The equation of state of the attractive Hubbard model on the two-leg ladder

Spin-½ electrons move on an infinite one-dimensional lattice with sites A and B in each cell. Each cell's bonds, with the far end's cell offset in brackets, are of two types:
  α (legs): A–A(1), B–B(1)
  β (rungs): A–B
Each site has three bonds.

  H = −Σ_bonds t T_ij + Σ_sites U d_i,

with T_ij = Σ_σ (c†_iσ c_jσ + h.c.), n_i = n_i↑ + n_i↓ and d_i = n_i↑ n_i↓. Here t = 1 and U = −6. Let e(n) be the ground-state energy per site at n electrons per site. What do bounds on it prove about the chemical potential, the charge gap at n = 1/2 and phase separation?

Bounds are rounded outwards (lower ones down, upper ones up), the lines' intercepts down and trial values Φ up. Percentages come from the printed numbers.

Lower bounds come from Anderson's argument. In a symmetry-averaged state equivalent terms have equal means, so one cell of H − μ Σ n_i has the same mean as any cluster operator h with the same total coefficient for each type of term. That mean is at least the lowest level of h over all particle numbers. All sites are equivalent. The coefficients are optimized on the sites A0 A1 B1 A2, and then on A0 B0 A1 B1 A2 B2 A3 B3, there with T_ij and S_i·S_j allowed on further pairs (S_i the spin at i), in 4 s a point. Sites are named by position, so B1 is site B of cell 1. Upper bounds are from matrix-product states of bond dimension up to 56. The gap between the two is given relative to the energy that the upper bound gains over uncorrelated sites, filled at random so as to minimize just the on-site terms.

At n = 1/2, with sites numbered from 1 as listed, the coefficients on four sites, at μ = −3.82, round to
  h = −2(T_12 + T_24)/2 − T_23 − 2.26(d_1 + d_4)/2 − 8.61 d_2 − 1.13 d_3 + 1.52(n_1 + n_4)/2 + 5.36 n_2 + 0.76 n_3.
With 0, 1, 2, … electrons the lowest levels are about 0.00, 0.18, −0.483, 0.01, −0.25, 0.31, 0.01, 2.84, 3.28. The proved minimum gives e ≥ [−0.4828 − 3.82]/2 ≥ −2.152.

The table's other lower bounds, including all those on 8 sites, come from separate certificates that are not shown. Unless stated otherwise, what follows uses the better lower bound in each row. Each certificate holds at every density, as a line of slope μ below e(n).
n | lower bound, 4 sites | lower bound, 8 sites | upper bound | uncorrelated sites | gap | the better bound's line
1/6 | −0.718 | −0.676 | −0.663 | −0.500 | 8.0% | −0.001 − 4.054n
1/4 | −1.076 | −1.014 | −0.988 | −0.750 | 11% | −0.009 − 4.02n
1/3 | −1.435 | −1.331 | −1.305 | −1.000 | 8.5% | −0.079 − 3.756n
1/2 | −2.152 | −1.945 | −1.906 | −1.500 | 9.6% | −0.196 − 3.498n
2/3 | −2.730 | −2.516 | −2.473 | −2.000 | 9.1% | −0.248 − 3.403n
3/4 | −3.004 | −2.799 | −2.746 | −2.250 | 11% | −0.3 − 3.332n
1 | −3.781 | −3.582 | −3.533 | −3.000 | 9.2% | −0.608 − 2.974n
7/6 | −4.270 | −4.065 | −4.014 | −3.500 | 9.9% | −0.756 − 2.837n
5/4 | −4.504 | −4.299 | −4.246 | −3.750 | 11% | −0.853 − 2.757n
Exactly, e(0) = 0 and e(2) = −6.

Since e is convex, its slopes on either side of n lie between those of any chords to a lower and a higher density. The best chords give:
  n = 1/6: μ ≥ (−0.676 − 0)/(1/6) ≥ −4.06 and μ ≤ (−1.305 + 0.676)/(1/6) ≤ −3.77
  n = 1/4: μ ≥ (−1.014 − 0)/0.25 ≥ −4.06 and μ ≤ (−1.906 + 1.014)/0.25 ≤ −3.56
  n = 1/3: μ ≥ (−1.331 − 0)/(1/3) ≥ −4.00 and μ ≤ (−1.906 + 1.331)/(1/6) ≤ −3.45
  n = 1/2: μ ≥ (−1.945 + 0.988)/0.25 ≥ −3.83 and μ ≤ (−2.746 + 1.945)/0.25 ≤ −3.20
  n = 2/3: μ ≥ (−2.516 + 1.305)/(1/3) ≥ −3.64 and μ ≤ (−3.533 + 2.516)/(1/3) ≤ −3.05
  n = 3/4: μ ≥ (−2.799 + 1.906)/0.25 ≥ −3.58 and μ ≤ (−3.533 + 2.799)/0.25 ≤ −2.93
  n = 1: μ ≥ (−3.582 + 2.473)/(1/3) ≥ −3.33 and μ ≤ (−4.246 + 3.582)/0.25 ≤ −2.65
  n = 7/6: μ ≥ (−4.065 + 2.746)/(5/12) ≥ −3.17 and μ ≤ (−6 + 4.065)/(5/6) ≤ −2.32
  n = 5/4: μ ≥ (−4.299 + 3.533)/0.25 ≥ −3.07 and μ ≤ (−6 + 4.299)/0.75 ≤ −2.26
The charge gap at n = 1/2, the jump of the slope, is at most −3.20 + 3.83 = 0.63. Chords cannot show that it is positive.

If two densities coexist, e is linear between them. That rules out these pairs, and any that enclose them:
  0 and 1/2: mixed with weights 1/2 and 1/2, they have energy at least −0.973, but e(1/4) ≤ −0.988;
  1/6 and 2/3: mixed with weights 2/3 and 1/3, they have energy at least −1.290, but e(1/3) ≤ −1.305;
  1/3 and 1: mixed with weights 1/2 and 1/2, they have energy at least −2.457, but e(2/3) ≤ −2.473;
  1/2 and 7/6: mixed with weights 5/8 and 3/8, they have energy at least −2.740, but e(3/4) ≤ −2.746;
  1 and 2: mixed with weights 3/4 and 1/4, they have energy at least −4.187, but e(5/4) ≤ −4.246.

At a given μ the density minimizes e − μn. A line a + sn and a trial value Φ of e − μn then require a + (s − μ)n ≤ Φ.
  At μ = −3.8 the state with n = 1/3 reaches −0.038, so n ≥ (−0.038 + 0.001)/(−4.054 + 3.8) ≥ 0.14 and n ≤ (−0.038 + 0.196)/(−3.498 + 3.8) ≤ 0.53.
  At μ = −3.5 the state with n = 1/2 reaches −0.156, so n ≥ (−0.156 + 0.079)/(−3.756 + 3.5) ≥ 0.30 and n ≤ (−0.156 + 0.300)/(−3.332 + 3.5) ≤ 0.86.
  At μ = −3.3 the state with n = 2/3 reaches −0.273, so n ≥ (−0.273 + 0.079)/(−3.756 + 3.3) ≥ 0.42 and n ≤ (−0.273 + 0.608)/(−2.974 + 3.3) ≤ 1.03.
  At μ = −3 the state with n = 1 reaches −0.533, so n ≥ (−0.533 + 0.248)/(−3.403 + 3) ≥ 0.70 and n ≤ (−0.533 + 0.853)/(−2.757 + 3) ≤ 1.32.